A wire network of four cells at flux 3/10 per square

· · 1 · ·
2 3 1 1 1
1 1 1 1 ·
4 4 4 · ·

Equal digits mark the unit squares of one cell, and thin wires follow the cells' outlines. With f = 3/10 flux quanta per square, bound the lowest eigenvalue λ of (−i d/ds − a)², where a is the vector potential along a wire and junctions are Kirchhoff. In a superconductor, λ sets the Little–Parks shift of Tc.

Bounds are rounded outwards (lower ones down, upper ones up). Percentages come from the printed bounds.

From the picture's lower left corner, the junctions are at A(1, 3), B(2, 3), C(0, 2), D(1, 2), E(0, 1), F(3, 1). A ring of length P whose flux is δ from an integer costs at least (2πδ/P)². Share out each wire's kinetic energy among rings:

cells enclosed | wires | P | flux | level | share | share×level ≥
1 | BD BF CD CE EF | 16 | 12/5 | π²/400 | 1/3 | 0.0082
3 | AB AD BD | 4 | 3/10 | 9π²/400 | 1/6 | 0.0370
4 | EF EF′ | 8 | 9/10 | π²/1600 | 1/2 | 0.0030
1, 2 | AC AD BD BF CE EF | 18 | 27/10 | π²/900 | 1/6 | 0.0018
2, 3 | AB AC BD CD | 6 | 3/5 | 4π²/225 | 1/6 | 0.0292
1, 3, 4 | AB AD BF CD CE EF′ | 18 | 18/5 | 4π²/2025 | 1/2 | 0.0097

No wire's shares may exceed 1 in all, and each wire collects share×level from every ring through it. The phase θ is for later.

wire | cells beside it | ℓ | θ = 2πf∫x dy | share used | cost per probability
AB | 3 | 1 | 0 | 5/6 | 0.0370 + 0.0292 + 0.0097 = 0.0759
AC | 2 | 2 | 0 | 1/3 | 0.0018 + 0.0292 = 0.0310
AD | 2, 3 | 1 | −3π/5 | 5/6 | 0.0370 + 0.0018 + 0.0097 = 0.0485
BD | 1, 3 | 2 | −6π/5 | 5/6 | 0.0082 + 0.0370 + 0.0018 + 0.0292 = 0.0762
BF | 1 | 9 | −6π | 1 | 0.0082 + 0.0018 + 0.0097 = 0.0197
CD | 1, 2 | 1 | 0 | 1 | 0.0082 + 0.0292 + 0.0097 = 0.0471
CE | 1 | 1 | 0 | 1 | 0.0082 + 0.0018 + 0.0097 = 0.0197
EF | 1, 4 | 3 | 0 | 1 | 0.0082 + 0.0030 + 0.0018 = 0.0130
EF′ | 4 | 5 | 9π/5 | 1 | 0.0030 + 0.0097 = 0.0127

The cheapest wire bounds the whole, so λ ≥ 0.0127, set by EF′. From above, London's trial state has constant modulus. If its phase winds (3, 0, 0, 1) times around the cells, its loop currents 2πj obey Kirchhoff's equations, with lengths as resistances and winding − flux as the source:

16j₁ − j₂ − 2j₃ − 3j₄ = 3 − 12/5
−j₁ + 4j₂ − j₃ = −3/10
−2j₁ − j₂ + 4j₃ = −3/10
−3j₁ + 8j₄ = 1 − 9/10

Thus j = (15, −53, −50, 13)/590, and Σj×(right side) = 103/1475. Times 4π², over the total length 25, this gives λ ≤ 0.1103. The windings (2, 0, 0, 1) give the next-lowest value, 0.1490.

Solving on each wire gives an exact count. The levels below k² number Σ⌊kℓ/π⌋ plus the negative pivots of the Hermitian matrix with diagonal Σ cot kℓ and off-diagonals −Σexp(iθ)/sin kℓ.

Here every kℓ is below π, so only the pivots count.

k | pivots, A to F | count
0.1935 | 12.7, 5.25, 11.9, 7.33, 4.53, 0.00099 | 0
0.1936 | 12.7, 5.24, 11.9, 7.33, 4.52, −0.0017 | 1

The count gives 0.037442 ≤ λ ≤ 0.037481. The rings reach 34% of that upper bound, and London's exceeds it by 194%.

The three methods at this and other fields:

flux f | rings' bound, best shares | λ | London's bound | windings
1/16 | 0.0154 | 0.0265 to 0.0266 | 0.0271 | (1, 0, 0, 0)
1/8 | 0.0238 | 0.0415 to 0.0416 | 0.0527 | (1, 0, 0, 0)
3/16 | 0.0344 | 0.0573 to 0.0574 | 0.101 | (2, 0, 0, 0)
1/4 | 0.0230 | 0.0447 to 0.0448 | 0.0811 | (2, 0, 0, 1)
3/10 | 0.0134 | 0.037442 to 0.037481 | 0.111 | (3, 0, 0, 1)
3/8 | 0.0164 | 0.0383 to 0.0384 | 0.173 | (3, 0, 0, 1)
1/2 | 0.0369 | 0.0617 to 0.0618 | 0.209 | (4, 0, 1, 1)